The best order of 9 unequal ions in a linear harmonic trap

9 classical particles move on the x axis: 3 of kind A (charge q = 1, trap energy 1.5x²), 4 of kind B (charge q = 2, trap energy 2x²), 1 of kind C (charge q = 3, trap energy 0.5x²) and 1 of kind D (charge q = 4, trap energy 0.5x²). A pair at distance r adds qq′/r. Find the order in the ground state, and enclose its energy E₀.

Bounds, including the cost of other orders, are rounded outwards (lower ones down, upper ones up), and the closest rival's energy down and its slack up. Percentages come from the printed bounds.

Clusters first. Write each trap energy as kx²/2. The k total 27, so Lagrange's identity bounds the trap energy below by Σ_pairs kk′r²/54, and each pair can be minimized alone.
pair | number | energy | best r | minimum
AA | 3 | (1/6)r² + 1/r | 1.442 | 1.0400
AB | 12 | (2/9)r² + 2/r | 1.651 | 1.8171
AC | 3 | (1/18)r² + 3/r | 3 | 1.5000
AD | 3 | (1/18)r² + 4/r | 3.302 | 1.8171
BB | 6 | (8/27)r² + 4/r | 1.89 | 3.1748
BC | 4 | (2/27)r² + 6/r | 3.434 | 2.6207
BD | 4 | (2/27)r² + 8/r | 3.78 | 3.1748
CD | 1 | (1/54)r² + 12/r | 6.868 | 2.6207
So E₀ ≥ 79.72. The sum of a triple's three such pair energies has the minimum (certified as below) AAA 3.481 (×1), AAB 5.125 (×12), AAC 4.189 (×3), AAD 4.823 (×3), BAB 7.343 (×18), BAC 6.066 (×12), BAD 6.927 (×12), CAD 5.949 (×3), BBB 10.627 (×4), BBC 8.766 (×6), BBD 9.875 (×6), CBD 8.421 (×4). Each pair lies in 7 triples, and dividing the total by 7 gives E₀ ≥ 83.71. The 126 clusters of 4, divided by 21, give 87.37. The 126 clusters of 5, divided by 35, give 90.44.

In a fixed order each pair energy is convex in x′ − x, so it lies above its tangent at trial positions, a constant force qq′/r². The particles then decouple. With G the net force on one from the others, minimizing kx²/2 − Gx gives E ≥ E_trial − Σ (kx − G)²/(2k) for that whole order. Take CBBAAABBD at −3.75, −1.83, −1.01, −0.43, −0.01, 0.41, 0.99, 1.81, 4.02. For each later particle, a row gives the distance, the pair energy and the force on that particle.
C₁ | 1.92, 3.125, 1.6276 | 2.74, 2.18978, 0.7992 | 3.32, 0.90361, 0.2722 | 3.74, 0.80214, 0.2145 | 4.16, 0.72115, 0.1734 | 4.74, 1.26582, 0.2671 | 5.56, 1.07914, 0.1941 | 7.77, 1.5444, 0.1988
B₂ | 0.82, 4.87805, 5.9488 | 1.4, 1.42857, 1.0204 | 1.82, 1.0989, 0.6038 | 2.24, 0.89286, 0.3986 | 2.82, 1.41844, 0.503 | 3.64, 1.0989, 0.3019 | 5.85, 1.36752, 0.2338
B₃ | 0.58, 3.44828, 5.9453 | 1, 2, 2 | 1.42, 1.40845, 0.9919 | 2, 2, 1 | 2.82, 1.41844, 0.503 | 5.03, 1.59046, 0.3162
A₄ | 0.42, 2.38095, 5.6689 | 0.84, 1.19048, 1.4172 | 1.42, 1.40845, 0.9919 | 2.24, 0.89286, 0.3986 | 4.45, 0.89888, 0.202
A₅ | 0.42, 2.38095, 5.6689 | 1, 2, 2 | 1.82, 1.0989, 0.6038 | 4.03, 0.99256, 0.2463
A₆ | 0.58, 3.44828, 5.9453 | 1.4, 1.42857, 1.0204 | 3.61, 1.10803, 0.3069
B₇ | 0.82, 4.87805, 5.9488 | 3.03, 2.64026, 0.8714
B₈ | 2.21, 3.61991, 1.638
particle | G | kx | slack
C₁ | −3.7469 | −3.75 | 4.8×10⁻⁶
B₂ | −7.3827 | −7.32 | 0.00049
B₃ | −4.0084 | −4.04 | 0.00012
A₄ | −1.4407 | −1.29 | 0.0038
A₅ | −0.0318 | −0.03 | 5.4×10⁻⁷
A₆ | 1.3774 | 1.23 | 0.0036
B₇ | 3.8871 | 3.96 | 0.00066
B₈ | 7.3326 | 7.24 | 0.0011
D₉ | 4.0134 | 4.02 | 2.2×10⁻⁵
The rows' pair energies sum to 11.63104 + 12.18324 + 11.86563 + 6.77162 + 6.47241 + 5.98488 + 7.51831 + 3.61991, and the trap adds 32.89150. The minimum for CBBAAABBD is therefore in [98.9287, 98.9386].

trial for CBBAAABBD | lower | upper | gap/E₀
equal spacing 1 from −4, matched to the equilibrium | 10 | 129 | 120%
equilibrium rounded to 0.1 | 98.12 | 99.00 | 0.89%
equilibrium rounded to 0.01 | 98.9287 | 98.9386 | 0.010%
equilibrium rounded to 0.001 | 98.93762 | 98.93783 | 0.00021%
Measured from the final upper bound, the cluster bounds leave 19%, 15%, 12% and 8.6%.

The closest rival, CBBAABABD, taken at −3.76, −1.85, −1.02, −0.44, −0.02, 0.53, 1.11, 1.79, 4, has the unbalanced forces −0.017, 0.165, −0.19, −0.272, 0.288, 0.185, −0.194, 0.063, −0.018, so it can't go below its energy less its slack, 99.301 − 0.046 = 99.255. Certifying all 1260 orders (up to reflection) at their equilibria, in interval arithmetic, took 2.2 s. The table has the lowest 14 and the highest two.
rank | order | spacings | E, at least
1 | CBBAAABBD | 1.92, 0.82, 0.58, 0.42, 0.42, 0.58, 0.82, 2.21 | 98.93780
2 | CBBAABABD | 1.92, 0.82, 0.58, 0.43, 0.55, 0.57, 0.68, 2.20 | 99.299
3 | CBABAABBD | 1.92, 0.68, 0.57, 0.55, 0.43, 0.58, 0.82, 2.21 | 99.317
4 | CBBABAABD | 1.92, 0.82, 0.59, 0.55, 0.54, 0.45, 0.68, 2.20 | 99.471
5 | CBBBAAABD | 1.92, 0.82, 0.72, 0.54, 0.42, 0.45, 0.68, 2.20 | 99.480
6 | CBAABABBD | 1.92, 0.68, 0.45, 0.54, 0.55, 0.59, 0.82, 2.21 | 99.507
7 | CBAAABBBD | 1.91, 0.68, 0.45, 0.42, 0.54, 0.72, 0.82, 2.21 | 99.534
8 | CBABABABD | 1.92, 0.68, 0.57, 0.56, 0.56, 0.57, 0.68, 2.21 | 99.697
9 | CBABBAABD | 1.92, 0.68, 0.57, 0.69, 0.55, 0.45, 0.68, 2.20 | 99.922
10 | CBAABBABD | 1.92, 0.68, 0.45, 0.55, 0.69, 0.58, 0.68, 2.21 | 99.93
11 | CBBAABBAD | 1.92, 0.82, 0.58, 0.43, 0.55, 0.73, 0.65, 2.05 | 100.25
12 | CABBAABBD | 1.76, 0.65, 0.73, 0.55, 0.43, 0.58, 0.82, 2.21 | 100.29
13 | CBBBAABAD | 1.92, 0.82, 0.72, 0.55, 0.43, 0.59, 0.65, 2.04 | 100.36
14 | CBBABABAD | 1.92, 0.82, 0.59, 0.55, 0.55, 0.60, 0.65, 2.05 | 100.37
1259 | AABBCDBBA | 0.50, 0.53, 0.64, 0.72, 0.96, 0.79, 0.67, 0.60 | 149.69
1260 | AABBDCBBA | 0.50, 0.53, 0.64, 0.80, 0.95, 0.71, 0.67, 0.60 | 149.79
The first equilibrium's energy is at most 98.93781. So 98.93780 ≤ E₀ ≤ 98.93781, and the ground state is CBBAAABBD. Any inequivalent order costs at least 0.36 more, about 0.36% of E₀.